Local energies for the quantum dimer model on a graph of ten sites and 18 bonds

The bonds ⟨ij⟩ are 1–2, 1–3, 2–3, 2–4, 3–4, 3–5, 3–6, 4–6, 4–7, 5–6, 5–8, 5–9, 6–7, 6–9, 6–10, 7–10, 8–9, 9–10. The states are the coverings of all sites by disjoint bonds. Each way of re-pairing two dimers has amplitude −t, and adds v to the energy of the covering that allows it. Enclose the lowest eigenvalue E₀ for
  (a) t = 2; v = 1
  (b) t = 3; v = −2
  (c) t = 1; v = 2

Bounds are rounded outwards (lower ones down, upper ones up). Percentages come from the rounded numbers as printed.

(a) No off-diagonal element is positive, so by Perron–Frobenius some ground state is nonnegative and has every symmetry. The amplitudes are ψ₁ on [1–2 3–4 5–6 7–10 8–9], ψ₂ on [1–2 3–4 5–8 6–7 9–10], ψ₃ on [1–2 3–4 5–8 6–9 7–10], ψ₄ on [1–2 3–5 4–6 7–10 8–9], ψ₅ on [1–2 3–5 4–7 6–10 8–9], ψ₆ on [1–2 3–6 4–7 5–8 9–10], ψ₇ on [1–3 2–4 5–6 7–10 8–9], ψ₈ on [1–3 2–4 5–8 6–7 9–10], ψ₉ on [1–3 2–4 5–8 6–9 7–10]. On the amplitudes, H acts as
  (Hψ)₁ = 3ψ₁ − 2ψ₃ − 2ψ₄ − 2ψ₇
  (Hψ)₂ = 3ψ₂ − 2ψ₃ − 2ψ₆ − 2ψ₈
  (Hψ)₃ = −2ψ₁ − 2ψ₂ + 3ψ₃ − 2ψ₉
  (Hψ)₄ = −2ψ₁ + 2ψ₄ − 2ψ₅
  (Hψ)₅ = −2ψ₄ + ψ₅
  (Hψ)₆ = −2ψ₂ + ψ₆
  (Hψ)₇ = −2ψ₁ + 2ψ₇ − 2ψ₉
  (Hψ)₈ = −2ψ₂ + 2ψ₈ − 2ψ₉
  (Hψ)₉ = −2ψ₃ − 2ψ₇ − 2ψ₈ + 3ψ₉
The row sums are −3, −3, −3, −2, −1, −1, −2, −2, −3, so E₀ ≥ −3 (Gershgorin).

For any positive ψ, the lowest level is a weighted average of the entry-by-entry ratios Hψ/ψ, as the overlap of ψ with that nonnegative ground state shows. So the least ratio is a lower bound (Barta), while ⟨H⟩ is an upper bound. ψ = (5, 5, 6, 3, 2, 3, 5, 5, 6) gives Hψ = (−13, −13, −14, −8, −4, −7, −12, −12, −14), with ratios of about −2.6, −2.6, −2.33, −2.67, −2, −2.33, −2.4, −2.4, −2.33. The least gives E₀ ≥ −8/3 ≥ −2.6667, and ⟨H⟩ = (−65 − 65 − 84 − 24 − 8 − 21 − 60 − 60 − 84)/(25 + 25 + 36 + 9 + 4 + 9 + 25 + 25 + 36) = −471/194 ≤ −2.4278.

ψ = (17, 17, 20, 11, 7, 10, 16, 16, 19) gives Hψ = (−43, −41, −46, −26, −15, −24, −40, −40, −47), with ratios of about −2.53, −2.41, −2.3, −2.36, −2.14, −2.4, −2.5, −2.5, −2.47. The least gives E₀ ≥ −43/17 ≥ −2.5295, and ⟨H⟩ = (−731 − 697 − 920 − 286 − 105 − 240 − 640 − 640 − 893)/(289 + 289 + 400 + 121 + 49 + 100 + 256 + 256 + 361) = −736/303 ≤ −2.4290.

Hence −2.5295 ≤ E₀ ≤ −2.4290, a gap of 2.9% of the trial energy's depth below the best unsymmetrized configuration (at 1). Numerically (uncertified) E₀ ≈ −2.4312, so the lower bound has 98% of the slack.

(b) Now
  (Hψ)₁ = −6ψ₁ − 3ψ₃ − 3ψ₄ − 3ψ₇
  (Hψ)₂ = −6ψ₂ − 3ψ₃ − 3ψ₆ − 3ψ₈
  (Hψ)₃ = −3ψ₁ − 3ψ₂ − 6ψ₃ − 3ψ₉
  (Hψ)₄ = −3ψ₁ − 4ψ₄ − 3ψ₅
  (Hψ)₅ = −3ψ₄ − 2ψ₅
  (Hψ)₆ = −3ψ₂ − 2ψ₆
  (Hψ)₇ = −3ψ₁ − 4ψ₇ − 3ψ₉
  (Hψ)₈ = −3ψ₂ − 4ψ₈ − 3ψ₉
  (Hψ)₉ = −3ψ₃ − 3ψ₇ − 3ψ₈ − 6ψ₉
The row sums are −15, −15, −15, −10, −5, −5, −10, −10, −15, so E₀ ≥ −15.

ψ = (4, 4, 5, 2, 1, 2, 3, 3, 5) gives Hψ = (−54, −54, −69, −23, −8, −16, −39, −39, −63), with ratios −13.5, −13.5, −13.8, −11.5, −8, −8, −13, −13, −12.6. The least gives E₀ ≥ −69/5 = −13.8, and ⟨H⟩ = (−216 − 216 − 345 − 46 − 8 − 32 − 117 − 117 − 315)/(16 + 16 + 25 + 4 + 1 + 4 + 9 + 9 + 25) = −1412/109 ≤ −12.9541.

ψ = (15, 14, 19, 6, 2, 4, 11, 11, 17) gives Hψ = (−198, −186, −252, −75, −22, −50, −140, −137, −225), with ratios of about −13.2, −13.29, −13.26, −12.5, −11, −12.5, −12.73, −12.45, −13.24. The least gives E₀ ≥ −93/7 ≥ −13.2858, and ⟨H⟩ = (−2970 − 2604 − 4788 − 450 − 44 − 200 − 1540 − 1507 − 3825)/(225 + 196 + 361 + 36 + 4 + 16 + 121 + 121 + 289) ≤ −13.0956.

Hence −13.2858 ≤ E₀ ≤ −13.0956, a gap of 2.7% of the trial energy's depth below the best unsymmetrized configuration (at −6). Numerically E₀ ≈ −13.1058, so the lower bound has 95% of the slack.

(c) Now
  (Hψ)₁ = 6ψ₁ − ψ₃ − ψ₄ − ψ₇
  (Hψ)₂ = 6ψ₂ − ψ₃ − ψ₆ − ψ₈
  (Hψ)₃ = −ψ₁ − ψ₂ + 6ψ₃ − ψ₉
  (Hψ)₄ = −ψ₁ + 4ψ₄ − ψ₅
  (Hψ)₅ = −ψ₄ + 2ψ₅
  (Hψ)₆ = −ψ₂ + 2ψ₆
  (Hψ)₇ = −ψ₁ + 4ψ₇ − ψ₉
  (Hψ)₈ = −ψ₂ + 4ψ₈ − ψ₉
  (Hψ)₉ = −ψ₃ − ψ₇ − ψ₈ + 6ψ₉
The row sums are 3, 3, 3, 2, 1, 1, 2, 2, 3, so E₀ ≥ 1.

ψ = (1, 1, 1, 2, 4, 2, 1, 1, 1) gives Hψ = (2, 2, 3, 3, 6, 3, 2, 2, 3), with ratios 2, 2, 3, 1.5, 1.5, 1.5, 2, 2, 3. The least gives E₀ ≥ 3/2 = 1.5, and ⟨H⟩ = (2 + 2 + 3 + 6 + 24 + 6 + 2 + 2 + 3)/(1 + 1 + 1 + 4 + 16 + 4 + 1 + 1 + 1) = 5/3 ≤ 1.6667.

ψ = (11, 5, 5, 37, 80, 11, 7, 4, 4) gives Hψ = (17, 10, 10, 57, 123, 17, 13, 7, 8), with ratios of about 1.55, 2, 2, 1.54, 1.54, 1.55, 1.86, 1.75, 2. The least gives E₀ ≥ 123/80 = 1.5375, and ⟨H⟩ = (187 + 50 + 50 + 2109 + 9840 + 187 + 91 + 28 + 32)/(121 + 25 + 25 + 1369 + 6400 + 121 + 49 + 16 + 16) = 6287/4071 ≤ 1.5444.

Hence 1.5375 ≤ E₀ ≤ 1.5444, a gap of 1.5% of the trial energy's depth below the best unsymmetrized configuration (at 2). Numerically E₀ ≈ 1.54190, so the lower bound has 64% of the slack.